A one-dimensional complex A₂BC with contact forces

The real line holds two bosons A of mass 9 and charge −1, one particle B of mass 1 and charge 1 and one particle C of mass 3 and charge 4. H = Σpᵢ²/2mᵢ + Σgᵢⱼδ(xᵢ − xⱼ) over six pairs (ħ = 1), with the charges' products g(AA) = 1, g(AB) = −1, g(AC) = −4 and g(BC) = 4. Is A₂BC stable, and where is the bottom E of its spectrum?

Decimal bounds are rounded outwards (lower ones down, upper ones up). Percentages come from the printed bounds.

A pair of reduced mass μ has the cusp exp(−κ|x|), with κ = −μg: κ(AA) = −1 × 9/2 = −9/2, κ(AB) = 1 × 9/10 = 9/10, κ(AC) = 4 × 9/4 = 9 and κ(BC) = −4 × 3/4 = −3. So AB is bound at −½ × 9/10 × 1 = −9/20 and AC is bound at −½ × 9 × 4 = −18.

Hall–Post: the internal kinetic energy is the sum of the pairs' relative ones with weights (mᵢ + mⱼ)/22, and each weight divides that pair's energy. Dropping the AA and BC repulsion leaves E ≥ −2 × (9/20)/(5/11) − 2 × 18/(6/11) = −3399/50 = −67.9800.

Barta: E is at least the least Hψ/ψ of any positive ψ. The product ψ of the six cusps cancels every δ, and decays in each gap at the rate a = Σκ of the pairs spanning it. With vᵢ = −∂ᵢ ln ψ/mᵢ, the six orderings up to reflection have
ordering | a | v | Hψ/ψ = −Σ½mv²
AABC | 27/5, 99/5, 15 | −3/5, −8/5, 24/5, 5 | −81/50 − 288/25 − 288/25 − 75/2 = −1554/25
AACB | 27/5, 99/5, −6/5 | −3/5, −8/5, 7, −6/5 | −81/50 − 288/25 − 147/2 − 18/25 = −2184/25
ABAC | 27/5, 12/5, 15 | −3/5, 3, −7/5, 5 | −81/50 − 9/2 − 441/50 − 75/2 = −1311/25
ABCA | 27/5, 12/5, 27/5 | −3/5, 3, −1, 3/5 | −81/50 − 9/2 − 3/2 − 81/50 = −231/25
ACAB | 27/5, 12/5, −6/5 | −3/5, 1, 2/5, −6/5 | −81/50 − 3/2 − 18/25 − 18/25 = −114/25
BAAC | −6/5, 12/5, 15 | 6/5, −2/5, −7/5, 5 | −18/25 − 18/25 − 441/50 − 75/2 = −1194/25
The least value, in AACB, proves E ≥ −2184/25 = −87.3600. The rate between B and A₂C is −6/5, so ψ is not normalizable and is no trial state.

The v need not be a gradient. Squaring ∂ᵢ + mᵢvᵢ proves E ≥ −max Σ½mv² whenever the separation speeds of two neighbours, before and after their exchange, add up to at least −2g: −2 for AA, 2 for AB, 8 for AC and −8 for BC. The optimum rounds to this, with v reversed and negated in mirror images.
ordering | v | Σ½mv²
AABC | −0.77, −0.64, 4.93, 2.61 | 26.88185
AACB | −0.27, −1.27, 4.63, 0 | 39.74145
ABAC | −0.71, 2, −0.94, 4.25 | 35.3384
ABCA | −1.74, 2.57, −1.17, 1.85 | 34.38125
ACAB | −2.1, 0, 2.1, 0 | 39.69
BAAC | 0, −0.27, −1.27, 4.63 | 39.74145
In AACB, for instance, AA has 2 × (−1) = −2, AC has 5.9 + 2.1 = 8 with ACAB and CB has −4.63 − 2.32 = −6.95 with AABC. Hence E ≥ −39.74145.

For an upper bound, let the rate in a gap depend freely on the two groups that it separates: a = 10.3 for A–ABC, 0.01 for B–A₂C, 15.7 for C–A₂B, 15.7 for A₂–BC and 10.3 for AB–AC.
ordering | probability | v | Σ½mv² | contacts Σga
AABC | 0.0002 | −103/90, −0.6, 0, 157/30 | 48.60 | 10.3 − 15.7 + 62.8 = 57.4
AACB | 0.2835 | −103/90, −0.6, 5.23, 0.01 | 48.54 | 10.3 − 62.8 + 0.04 = −52.46
ABAC | 0.0003 | −103/90, 0, −0.6, 157/30 | 48.60 | −10.3 − 10.3 − 62.8 = −83.4
ABCA | 0.0004 | −103/90, 0, 0, 103/90 | 11.79 | −10.3 + 41.2 − 41.2 = −10.3
ACAB | 0.4321 | −103/90, 0, 343/300, 0.01 | 11.78 | −41.2 − 41.2 − 0.01 = −82.41
BAAC | 0.2835 | −0.01, −343/300, −0.6, 157/30 | 48.58 | −0.01 + 10.3 − 62.8 = −52.51
The unrounded entries give E ≤ −32.7359, and sums of 3, 8 and 24 such functions, with identical particles told apart and then symmetrized, give −33.7844, −34.2578 and −34.4214 (0.77 s).

Against E ≤ −34.4214, relative gaps are 97% for Hall–Post, 154% for Barta and 15% for the unrounded v, whose bound is −39.7277 (9 ms). Dropping the AA repulsion lowers that to −43.336. Dropping the BC repulsion lowers that to −41.048.

The same bound on the fragments gives thresholds of at least −39.7277 for B + A₂C, −369/20 for AB + AC, at least −18.0001 for A + ABC, at least −1.2023 for C + A₂B and 0 for A₂ + BC. The upper bound is not below the value for B + A₂C, so stability is left open.